7 repelling beads joined by 10 springs

Classical beads a to g move in three dimensions. Each of the springs ab, ae, bc, be, cd, ce, de, ef, eg, fg has the energy r²/2, and each of the 21 pairs of beads adds 1/r, r being their distance. Springs can cross. Enclose the lowest energy E₀.

Bounds are rounded outwards (lower ones down, upper ones up), the best c down, and energies in other dimensions up. Unless stated otherwise, gaps come from the printed bounds, and shares of the gap are rounded so that they add up.

For any w > 0, 1/r ≥ m(w) − wr²/2 with m = (3/2)w^(1/3), and equality at w = 1/r³. Giving each pair a weight w leaves Σ m(w) plus a quadratic form in the positions, with the matrix Ω = L − L(w), where L is the springs' graph Laplacian and L(w) that of the weights. So Ω ⪰ 0 proves E₀ ≥ Σ m(w).

Equal weights. The degrees are 2, 3, 3, 2, 6, 2, 2, and det(λ − L) = λ(λ − 1)(λ − 3)²(λ − 7)(λ² − 6λ + 7). Its lowest nonzero root, 1, must cover the eigenvalue 7w of L(w), so w = 0.1428 (rounded down) and E₀ ≥ 16.46.

Paths. There are 10, 11 pairs at graph distances D = 1, 2. Try w = c/D³. By Cauchy–Schwarz a pair's r² is at most D times the sum of r² along a shortest path, so it loads each spring there by c/D², shared equally among such paths. The loads, divided by c, are
ef eg: 1 + 4/4 = 2
ae de: 1 + (7/2)/4 = 1.875
be ce: 1 + (5/2)/4 = 1.625
bc: 1 + 1/4 = 1.25
ab cd: 1 + (1/2)/4 = 1.125
fg: 1
Loads up to 1 keep Ω ⪰ 0, so c ≈ 0.5000. The unrounded c gives m ≈ 1.1906, 0.5953 and E₀ ≥ 18.45. Testing Ω directly allows c = 0.5714, for 19.29.

Free weights. E is convex in the Gram matrix of the beads, so its minimum in 6 dimensions is easy to find, and its unrounded distances give the best w, here rounded down.
pairs | D | r | w | m | r in 3D
ab cd | 1 | 1.001 | 0.998 | 1.4990 | 1.00
ae de | 1 | 1.313 | 0.441 | 1.1417 | 1.32
bc | 1 | 1.045 | 0.877 | 1.4358 | 1.04
be ce | 1 | 1.189 | 0.594 | 1.2609 | 1.19
ef eg | 1 | 1.312 | 0.443 | 1.1435 | 1.31
fg | 1 | 0.968 | 1.1 | 1.5484 | 0.97
ac bd | 2 | 1.881 | 0.15 | 0.7970 | 1.89
ad | 2 | 2.429 | 0.0698 | 0.6176 | 2.47
af ag df dg | 2 | 2.139 | 0.102 | 0.7008 | 2.10–2.15
bf bg cf cg | 2 | 2.380 | 0.0741 | 0.6300 | 2.36–2.43
Ω has the diagonal 0.137, 0.233, 0.233, 0.137, 3.044, 0.105, 0.105, and exact elimination finds only the positive pivots 0.137, 0.233, 0.006, 0.004, 0.005, 0.002. So E₀ ≥ 20.609. Weights of 14 digits (<0.01 s) give 20.6185, and with the best of 150 descents in 3D,
20.6185 ≤ E₀ ≤ 20.6203.

Relative to the upper bound, the gap is 20% with equal weights, 11% with paths, 6.5% with the best c and 0.0087% with free weights. The relaxed optimum spans 4 dimensions (numerically), with Σx² = 5.53, 3.49, 0.469, 0.172 along its principal axes. The trial has Σx² = 5.56, 3.59, 0.545. Of the gap, from unrounded values, 4.8% is the quadratic form Ω, and the tangents lose 95.2%, led by the rows of af (39.0%), bf (35.5%) and ad (11.1%). The best energies found in 1D (24.3571) and in 2D (20.6761) obey the same bound.